Testing the largest local energy for a quartic-plus-sextic potential on the line

(a) A particle on the line has H = −d²/dx² + V with V = 9x⁶ + 2x⁴ (ħ²/2m = 1). E₀ is its lowest energy. The ground state has no node, so work among even states. By symmetry all formulas are written for x > 0. Let φ > 0 have −φ′/φ = W, where W = −4x³. Prove or refute the claim E₀ ≤ sup Hφ/φ.
(b) A particle on the line has H = −d²/dx² + V with V = 9x⁶ + 2x⁴ (ħ²/2m = 1). E₀ is its lowest energy among odd states. Writing ψ = xf(|x|) makes f a radial function in 3 dimensions, with ∇²f = f″ + 2f′/x and weight x². Below, x stands for |x|. Let φ > 0 stand for f and have −φ′/φ = W, where W = −4x³. Prove or refute the claim E₀ ≤ sup Hφ/φ.

Bounds are rounded outwards (lower ones down, upper ones up). Gaps and percentages come from the rounded numbers as printed.

(a) The local energy is U = Hφ/φ = V + W′ − W². Here
  W′ = −12x² and W² = 16x⁶
  U = −7x⁶ + 2x⁴ − 12x²
  −U = 7x²(x² − 1/7)² + 83x²/7 ≥ 0
so sup U ≤ 0. That would bound E₀ if φ were a trial state, but it is not normalizable.

The other half of Barta's inequality, E₀ ≥ inf U, holds for any other W too, and needs no decay. With W = ax, U = 9x⁶ + 2x⁴ − a²x² + a, and inf U is largest near a = 1.79. For W = 2x,
  W′ = 2 and W² = 4x²
  U = 9x⁶ + 2x⁴ − 4x² + 2
  U − 7/6 = 9x⁶ + 2x⁴ − 4x² + 5/6 = (x² − 1/3)²(9x² + 15/2) + x⁴/2 ≥ 0
so E₀ ≥ 7/6 > 1.166. That exceeds 0, so the claim is false.

Upper bound. Take ψ = (1 + 2x²)χ with χ = e^(−5x²/2), so that ψ′/χ = −10x³ − x. Averaging over the normalized χ², ⟨xⁿ⁺²⟩/⟨xⁿ⟩ = (n + 1)/10, so ⟨x²⟩ = 1/10, ⟨x⁴⟩ = 3/100, ⟨x⁶⟩ = 3/200, ⟨x⁸⟩ = 21/2000 and ⟨x¹⁰⟩ = 189/20000. Then
  norm = ⟨4x⁴ + 4x² + 1⟩ = 3/25 + 2/5 + 1 = 38/25
  kinetic = ⟨100x⁶ + 20x⁴ + x²⟩ = 3/2 + 3/5 + 1/10 = 11/5
  potential = ⟨36x¹⁰ + 44x⁸ + 17x⁶ + 2x⁴⟩ = 1701/5000 + 231/500 + 51/200 + 3/50 = 2793/2500
and E₀ ≤ (11/5 + 2793/2500)/(38/25) = 8293/3800 < 2.183.

So 1.166 ≤ E₀ ≤ 2.183, a gap of 48% of the zero-point energy. Numerically (uncertified) E₀ ≈ 2.1368. On the same scale the lower bound misses it by 45%, and the upper by 2.2%.

(b) The local energy is U = Hφ/φ = V + div W − W², where div W = W′ + 2W/x. Here
  div W = −20x² and W² = 16x⁶
  U = −7x⁶ + 2x⁴ − 20x²
  −U = 7x²(x² − 1/7)² + 139x²/7 ≥ 0
so sup U ≤ 0. That would bound E₀ if φ were a trial state, but it is not normalizable.

With W = ax, U = 9x⁶ + 2x⁴ − a²x² + 3a, and inf U is largest near a = 2.98. For W = 3x,
  div W = 9 and W² = 9x²
  U = 9x⁶ + 2x⁴ − 9x² + 9
  U − 6 = 9x⁶ + 2x⁴ − 9x² + 3 = 9x²(x² − 1/2)² + 11(x² − 45/88)² + 87/704 ≥ 0
so E₀ ≥ 6. That exceeds 0, so the claim is false.

Upper bound. The state f = e^(−ax²/2) has ⟨xⁿ⁺²⟩/⟨xⁿ⟩ = (n + 3)/(2a), and kinetic energy 3a/2. So ⟨H⟩ = 3a/2 + 945/(8a³) + 15/(2a²), which has a minimum near a = 4.08, and a = 4 gives E₀ ≤ 6 + 945/512 + 15/32 = 4257/512 < 8.32.

So 6.00 ≤ E₀ ≤ 8.32, a gap of 29% of the height above the bottom of the well. Numerically (uncertified) E₀ ≈ 8.010. On the same scale the lower bound misses it by 25%, and the upper by 3.9%.